Anticommuting sets for the Ising model in a tilted field on a square

Each site has a spin ½ with Pauli matrices X, Y, Z, and a string is a product of these. Enclose the lowest eigenvalue E₀ of
  (a) H = −2Z₁Z₂ − 2Z₁Z₄ − 2Z₂Z₃ − 2Z₃Z₄ − 3X₁ − 3X₂ − 3X₃ − 3X₄ − 2Z₁ − 2Z₂ − 2Z₃ − 2Z₄
  (b) H = −2Z₁Z₂ − 2Z₁Z₄ − 2Z₂Z₃ − 2Z₃Z₄ − 5X₁ − 5X₂ − 5X₃ − 5X₄ − Z₁ − Z₂ − Z₃ − Z₄

Bounds are rounded outwards (lower ones down, upper ones up). Percentages come from the rounded numbers as printed.

(a) Giving each term its own lowest eigenvalue, E₀ ≥ −28. These terms anticommute:
  Z₁Z₂ with X₁, X₂
  Z₁Z₄ with X₁, X₄
  Z₂Z₃ with X₂, X₃
  Z₃Z₄ with X₃, X₄
  X₁ with Z₁
  X₂ with Z₂
  X₃ with Z₃
  X₄ with Z₄
A sum Σ aP of mutually anticommuting strings squares to Σ a², so it is at least −√(Σ a²). Splitting the terms into such groups,
  −3X₁ − 2Z₁ ≥ −√(9 + 4) = −√13
  −3X₂ − 2Z₂ ≥ −√(9 + 4) = −√13
  −3X₃ − 2Z₃ ≥ −√(9 + 4) = −√13
  −3X₄ − 2Z₄ ≥ −√(9 + 4) = −√13
  −2Z₁Z₂ − 2Z₂Z₃ − 2Z₁Z₄ − 2Z₃Z₄ ≥ −8 (term by term)
and E₀ ≥ −8 − 4√13 ≥ −22.4223.

Putting a = ⟨P⟩ gives Σ⟨P⟩² ≤ 1 on any such set. These inequalities can be added with weights, even where the sets overlap. The weighted sets
  1 × {X₁, Z₁}
  1 × {X₂, Z₂}
  1 × {Z₁Z₂, X₁}
  1 × {X₃, Z₃}
  1 × {Z₂Z₃, X₂}
  1 × {X₄, Z₄}
  1 × {Z₁Z₄, X₄}
  1 × {Z₃Z₄, X₃}
add up to ⟨Z₁Z₂⟩² + ⟨Z₁Z₄⟩² + ⟨Z₂Z₃⟩² + ⟨Z₃Z₄⟩² + 2⟨X₁⟩² + 2⟨X₂⟩² + 2⟨X₃⟩² + 2⟨X₄⟩² + ⟨Z₁⟩² + ⟨Z₂⟩² + ⟨Z₃⟩² + ⟨Z₄⟩² ≤ 8. By Cauchy–Schwarz, with each squared coupling divided by its coefficient in that sum,
  ⟨H⟩² ≤ 8·(4 + 4 + 4 + 4 + 9/2 + 9/2 + 9/2 + 9/2 + 4 + 4 + 4 + 4) = 400,
so E₀ ≥ −20.

For an upper bound, take these blocks side by side (unnormalized, with Z = 1 on ↑):
  4|↑⟩ + |↓⟩ on site 1, with ⟨X₁⟩ = 8/17, ⟨Z₁⟩ = 15/17
  4|↑⟩ + |↓⟩ on site 2, with ⟨X₂⟩ = 8/17, ⟨Z₂⟩ = 15/17
  4|↑⟩ + |↓⟩ on site 3, with ⟨X₃⟩ = 8/17, ⟨Z₃⟩ = 15/17
  4|↑⟩ + |↓⟩ on site 4, with ⟨X₄⟩ = 8/17, ⟨Z₄⟩ = 15/17
A term's mean is the product of its parts' means in the blocks. This gives ⟨H⟩ = −2·(15/17)·(15/17) − 2·(15/17)·(15/17) − 2·(15/17)·(15/17) − 2·(15/17)·(15/17) − 3·(8/17) − 3·(8/17) − 3·(8/17) − 3·(8/17) − 2·(15/17) − 2·(15/17) − 2·(15/17) − 2·(15/17) = −5472/289 ≤ −18.9342.

Hence −20 ≤ E₀ ≤ −18.9342, a gap of 5.6% of the trial energy's depth below the spectrum's mean (at 0). Numerically (uncertified) E₀ ≈ −18.9837, so the lower bound has 95% of the slack. In the numerical ground state the sets have Σ⟨P⟩² ≈ 0.99, 0.99, 0.83, 0.99, 0.83, 0.99, 0.83, 0.83. Equality in the bound would need, among other things, ⟨X₁⟩ ≈ 0.60, ⟨X₂⟩ ≈ 0.60 and ⟨X₃⟩ ≈ 0.60, where that state has 0.49, 0.49 and 0.49.

(b) Term by term, E₀ ≥ −32. Grouping the terms,
  −5X₁ − 2Z₁Z₂ ≥ −√(25 + 4) = −√29
  −5X₂ − 2Z₂Z₃ ≥ −√(25 + 4) = −√29
  −5X₃ − 2Z₃Z₄ ≥ −√(25 + 4) = −√29
  −5X₄ − 2Z₁Z₄ ≥ −√(25 + 4) = −√29
  −Z₁ − Z₂ − Z₃ − Z₄ ≥ −4 (term by term)
and E₀ ≥ −4 − 4√29 ≥ −25.5407.

The weighted sets
  1 × {X₁, Z₁}
  1 × {X₂, Z₂}
  2 × {Z₁Z₂, X₁}
  1 × {X₃, Z₃}
  2 × {Z₂Z₃, X₂}
  1 × {X₄, Z₄}
  2 × {Z₁Z₄, X₄}
  2 × {Z₃Z₄, X₃}
add up to 2⟨Z₁Z₂⟩² + 2⟨Z₁Z₄⟩² + 2⟨Z₂Z₃⟩² + 2⟨Z₃Z₄⟩² + 3⟨X₁⟩² + 3⟨X₂⟩² + 3⟨X₃⟩² + 3⟨X₄⟩² + ⟨Z₁⟩² + ⟨Z₂⟩² + ⟨Z₃⟩² + ⟨Z₄⟩² ≤ 12. By Cauchy–Schwarz,
  ⟨H⟩² ≤ 12·(4/2 + 4/2 + 4/2 + 4/2 + 25/3 + 25/3 + 25/3 + 25/3 + 1 + 1 + 1 + 1) = 544,
so E₀ ≥ −4√34 ≥ −23.3239.

For an upper bound, take these blocks side by side:
  6|↑↑⟩ + 3|↑↓⟩ + 3|↓↑⟩ + 2|↓↓⟩ on sites 1 and 2, with ⟨X₁⟩ = ⟨X₂⟩ = 24/29, ⟨Z₁⟩ = ⟨Z₂⟩ = 16/29, ⟨Z₁Z₂⟩ = 11/29
  6|↑↑⟩ + 3|↑↓⟩ + 3|↓↑⟩ + 2|↓↓⟩ on sites 3 and 4, with ⟨X₃⟩ = ⟨X₄⟩ = 24/29, ⟨Z₃⟩ = ⟨Z₄⟩ = 16/29, ⟨Z₃Z₄⟩ = 11/29
This gives ⟨H⟩ = −2·(11/29) − 2·(16/29)·(16/29) − 2·(16/29)·(16/29) − 2·(11/29) − 5·(24/29) − 5·(24/29) − 5·(24/29) − 5·(24/29) − 16/29 − 16/29 − 16/29 − 16/29 ≤ −21.4934.

Hence −23.3239 ≤ E₀ ≤ −21.4934, a gap of 8.5% of the trial energy's depth below the spectrum's mean (at 0). Numerically E₀ ≈ −21.7877, so the lower bound has 84% of the slack. In the ground state the sets have Σ⟨P⟩² ≈ 0.95, 0.95, 0.87, 0.95, 0.87, 0.95, 0.87, 0.87. Equality in the bound would need, among other things, ⟨Z₁Z₂⟩ ≈ 0.51, ⟨Z₁Z₄⟩ ≈ 0.51 and ⟨Z₂Z₃⟩ ≈ 0.51, where that state has 0.33, 0.33 and 0.33.